Handy–Bessis bounds for a superconducting island with Josephson energy 12 sin φ + 15 cos 2φ + 15 sin 2φ

A superconducting island has H = 4n² + V in units of its charging energy e²/2C, with V = 12 sin φ + 15 cos 2φ + 15 sin 2φ. The phase φ has period 2π, and n = −i d/dφ counts Cooper pairs, with no cut-off. V has a local minimum of −32.4 at φ ≈ −1.23; a local minimum of −10.3 at φ ≈ 2.03; a local maximum of 17.4 at φ ≈ −2.89; a local maximum of 26.5 at φ ≈ 0.517. Bound the lowest level, E₀.

Bounds, including derived ones, are rounded outwards (lower ones down, upper ones up). Widths come from the printed numbers.

The lowest state has no node, so cₜ = ∫ψ cos tφ dφ and sₜ = ∫ψ sin tφ dφ are the moments of a positive measure. For a test function h, (H − E)h = R with
  R = −4h″ + (12 sin φ + 15 cos 2φ + 15 sin 2φ − E)h.
At E = E₀, ∫Rψ dφ = 0. Taking h = cos tφ and sin tφ gives
  7.5cₜ₊₂ + [4t² − E]cₜ + 7.5cₜ₋₂ + 7.5sₜ₊₂ + 6sₜ₊₁ − 6sₜ₋₁ − 7.5sₜ₋₂ = 0
  −7.5cₜ₊₂ − 6cₜ₊₁ + 6cₜ₋₁ + 7.5cₜ₋₂ + 7.5sₜ₊₂ + [4t² − E]sₜ + 7.5sₜ₋₂ = 0
With c₀ = 1, in terms of E, c₁, s₁ and c₂,
  s₂ = (E − 12s₁ − 15c₂)/15
  s₃ = (−30 − 2E − 95c₁ + 5Ec₁ + 4s₁ + 5Es₁ + 60c₂)/75
  c₃ = (30 − 2E − 20c₁ + 5Ec₁ − 31s₁ − 5Es₁)/75
  s₄ = (−153 − 16E + E² + 240s₁ − 24Es₁ − 72c₂)/225
  c₄ = (104E − 5E² + 1140c₁ − 60Ec₁ − 348s₁ + 60Es₁ − 2760c₂ + 150Ec₂)/1125

Their Toeplitz matrix must be positive. Where that fails, some h has R > 0, which the integral above forbids at E₀. At E = −26,
  h = 2.7 − cos φ + 2 sin φ − cos 2φ − sin 2φ
  h″ = cos φ − 2 sin φ + 4 cos 2φ + 4 sin 2φ
  R = 67.2 − 28.5 cos φ + 75.9 sin φ − 13.5 cos 2φ − 7.5 sin 2φ − 16.5 cos 3φ + 1.5 sin 3φ − 15 sin 4φ
R is positive, with minimum 1.5 at φ ≈ −1.25. As h > 0 too, the local energy E + R/h exceeds E, and E₀ > −26 (Barta).
At E = −20.7,
  h = 540 + 40 cos φ − 140 sin φ − 300 cos 2φ − 300 sin 2φ + 50 sin 3φ + cos 4φ + 100 sin 4φ
  h″ = −40 cos φ + 140 sin φ + 1200 cos 2φ + 1200 sin 2φ − 450 sin 3φ − 16 cos 4φ − 1600 sin 4φ
  R = 5838 − 1187 cos φ + 6547 sin φ − 1012.5 cos 2φ − 1927.5 sin 2φ + 3750 cos 3φ + 279 sin 3φ − 215.3 cos 4φ + 3970 sin 4φ − 975 cos 5φ + 381 sin 5φ − 742.5 cos 6φ + 757.5 sin 6φ
R is positive, with minimum 87 at φ ≈ −2.08. Also h > 0, so E₀ > −20.7.
At E = −18,
  h = 94 − 100 cos φ + 450 sin φ + 20 cos 2φ + 90 sin 2φ − 40 sin 3φ − cos 4φ − 50 sin 4φ
  h″ = 100 cos φ − 450 sin φ − 80 cos 2φ − 360 sin 2φ + 360 sin 3φ + 16 cos 4φ + 800 sin 4φ
  R = 5217 + 665 cos φ + 6483 sin φ − 1232.5 cos 2φ + 3502.5 sin 2φ − 4965 cos 3φ + 591 sin 3φ − 367 cos 4φ − 3275 sin 4φ + 600 cos 5φ − 306 sin 5φ + 367.5 cos 6φ − 382.5 sin 6φ
R is positive, with minimum 22 at φ ≈ −0.833. Here h changes sign at φ ≈ −2.47 and −0.0419. Kept only where h < 0, so that hR < 0, the test function is a trial state of energy below E, so E₀ < −18.
The table has the best bounds found as more moments are used, each with an exactly checked h. Diagonalization guides the search for E. The interval's width is relative to the first excitation energy, E₁ − E₀ ≈ 20.1.

moments up to | matrix size | E₀ | width | seconds
harmonic 2 | 3 | [−33, 27] | 3.0 | 0.02
harmonic 4 | 5 | [−23.8, 5] | 1.4 | 0.02
harmonic 6 | 7 | [−20.4, −18.4] | 0.10 | 0.03
harmonic 8 | 9 | [−19.63, −19.48] | 0.0075 | 0.04
harmonic 10 | 11 | [−19.5611, −19.5540] | 3.5×10⁻⁴ | 0.05
harmonic 12 | 13 | [−19.55766, −19.55744] | 1.1×10⁻⁵ | 0.07
harmonic 14 | 15 | [−19.5575527, −19.5575482] | 2.2×10⁻⁷ | 0.1
harmonic 16 | 17 | [−19.5575505, −19.5575503] | 1.0×10⁻⁸ | 0.1

E₀ is concave in the coefficient of sin 2φ in V, with slope ⟨sin 2φ⟩. The same method gives E₀ ≥ −19.296655 at 14.4 and E₀ ≥ −19.825816 at 15.6. The chords to E₀ ≤ −19.5575503 at 15 put ⟨sin 2φ⟩ in [−0.448, −0.434], and diagonalization gives −0.441.

Perturbation theory about the free island multiplies its lowest state by 1 + h₁ + h₂ + …, with
  h₁ = (−48 sin φ − 15 cos 2φ − 15 sin 2φ)/16
  h₂ = (7200 cos φ − 7200 sin φ − 1152 cos 2φ − 800 cos 3φ + 800 sin 3φ + 225 sin 4φ)/1024
Its partial sums, of the terms as rounded, compare with the best bounds on E₀ as follows.

order | energy term | sum | (sum − nearer bound)/(E₁ − E₀)
0 and 1 | 0 | 0 | 0.97
2 | −513/16 ≈ −32.06 | −32.06 | −0.62
3 | −405/8 ≈ −50.63 | −82.69 | −3.1
4 | ≈ −58.94 | −141.63 | −6.1
5 | ≈ 473.64 | 332.01 | 17

Let E* be the lowest level for V = 6 sin φ + 15 cos 2φ + 15 sin 2φ. With test functions h,
  R = −4h″ + (6 sin φ + 15 cos 2φ + 15 sin 2φ − E)h
  7.5cₜ₊₂ + [4t² − E]cₜ + 7.5cₜ₋₂ + 7.5sₜ₊₂ + 3sₜ₊₁ − 3sₜ₋₁ − 7.5sₜ₋₂ = 0
  −7.5cₜ₊₂ − 3cₜ₊₁ + 3cₜ₋₁ + 7.5cₜ₋₂ + 7.5sₜ₊₂ + [4t² − E]sₜ + 7.5sₜ₋₂ = 0
  s₂ = (E − 6s₁ − 15c₂)/15
  s₃ = (−15 − E − 95c₁ + 5Ec₁ − 14s₁ + 5Es₁ + 30c₂)/75
  c₃ = (15 − E − 20c₁ + 5Ec₁ − 49s₁ − 5Es₁)/75
At E = −20,
  h = 2.7 − cos φ + 2 sin φ − cos 2φ − sin 2φ
  h″ = cos φ − 2 sin φ + 4 cos 2φ + 4 sin 2φ
  R = 45 − 19.5 cos φ + 44.7 sin φ − 1.5 cos 2φ + 1.5 sin 2φ − 19.5 cos 3φ + 4.5 sin 3φ − 15 sin 4φ
R is positive, with minimum 0.88 at φ ≈ −1.22. Also h > 0, so E* > −20.
Moments up to harmonic 16 put E* in [−14.3843422, −14.3843421], and E* − E₀ in [5.1732081, 5.1732084].